A spin-3 Bose gas with collision energies 2, 0, 3, 2: bounds for all particle numbers

N bosons of spin f = 3 share one spatial mode, so each has 7 states. With n_F the number of pairs of total spin F = 0, 2, 4, 6,
H = 2 n₀ + 3 n₄ + 2 n₆.
Bound the ground-state energy E_N for every N, and the energy per pair e = lim 2E_N/N².

After allowing for any numerical error, bounds are rounded outwards (lower ones down, upper ones up). Gaps and percentages come from the printed numbers.

The energy per pair is linear in the fractions x_F of pairs with each F, and any condensate bounds it from above. In one Zeeman state the x_F are squared Clebsch–Gordan coefficients, and the energies are about 2 for |3⟩, 2.455 for |2⟩, 1.688 for |1⟩ and 1.853 for |0⟩. The lowest has x = (0, 2/7, 20/77, 5/11). Among all superpositions of two Zeeman states, the following have the two lowest interior minima. The state √p |3⟩ + √(1 − p) |−3⟩ has 2 p² + 2 (1 − p)² + (428/231) p(1 − p), which is 338/231 ≤ 1.464 at p = 1/2. The state √p |2⟩ + √(1 − p) |0⟩ has (27/11) p² + (428/231) (1 − p)² + (502/231) p(1 − p), which is at most 1.578 at p = 177/493. A search over all 7 amplitudes finds nothing below the best of these, so e ≤ 1.464, with x ≈ (0.143, 0.298, 0.058, 0.501).

For k = 1, …, 6, the rank-k multipole's square, N + 2 Σ R_k(F) n_F with the 6j symbol R_k(F) = 7{3 3 F; 3 3 k}, isn't negative. So G_k = Σ R_k(F) x_F ≥ −1/(N − 1), which tends to 0. Minimizing over the x_F under such conditions bounds e from below. Start from e ≥ 0 at x₂ = 1, and each time impose the violated one that gains most.
1. G₁ = (−12 x₀ − 9 x₂ − 2 x₄ + 9 x₆)/12 is −0.75 there. Imposing G₁ ≥ 0 gives e ≥ 1.000, at x₂ = 1/2 and x₆ = 1/2. In its place, G₄ (which was −0.50) would give 0.666.
2. G₄ = (198 x₀ − 99 x₂ + 97 x₄ + 9 x₆)/198 is −5/22 there. Imposing G₄ ≥ 0 gives e ≥ 1.333, at x₀ = 1/7, x₂ = 1/3 and x₆ = 11/21.
All 6 now hold. As Σ x_F = 1,
2 x₀ + 3 x₄ + 2 x₆ = 4/3 + (4/5) G₁ + (22/15) G₄ + (146/135) x₄,
so for every N, (4/3) N(N − 1) − (34/15) N ≤ 2E_N ≤ (338/231) N(N − 1).

Unrounded, the best condensate has G₁ = 0, G₂ ≈ 0.42, G₃ = 0, G₄ ≈ 0.045, G₅ = 0, G₆ ≈ 0.27. With its energy rounded up to 1.464, the excess of 0.131 over 1.333 comes from the certificate's terms (multiplier times value in the unrounded state), led by (22/15)·0.0455 for G₄ (51%) and (146/135)·0.0584 for x₄ (48%). The other 1% is rounding.

Any q of the bosons have at least the q-particle ground energy, so that energy per pair also bounds e. It can be taken for the plain H, or after subtracting the best multiples of the G_k.
q | levels | e ≥, plain | e ≥, with G_k | gap | time
2 | 4 | 0.000 | 1.333 | 26% | <1 ms
3 | 8 | 0.838 | 1.352 | 22% | 70 ms
4 | 18 | 1.064 | 1.363 | 20% | 0.1 s
6 | 58 | 1.230 | 1.387 | 15% | 0.1 s
8 | 151 | 1.311 | 1.406 | 12% | 0.2 s
12 | 676 | 1.365 | 1.429 | 7.0% | 2 s
Gaps are shares of 55/28 − 1.464, the gain over the mean pair energy. So 1.429 ≤ e ≤ 1.464, with the lower bound from the row q = 12, whose own certificate isn't printed. With the energy capped at that upper bound, the linear program proves that the optimal condensate has 0.083 ≤ x₀ and a spin per boson, √(12 G₁), of at most 1.41.

At finite N, the bounds on E_N are:
N | ≥ (same certificate) | ≥ (linear program at this N) | ≤ (diagonalization) | ≤ (condensate)
8 | 28.2 | 28.2 | 36.8 | 41.0
9 | 37.8 | 37.8 | 48.3 | 52.7
12 | 74.4 | 74.4 | 90.2 | 96.6
16 | 141.8 | 141.8 | 167.0 | 175.6
24 | 340.8 | 340.8 | 390.8 | 403.9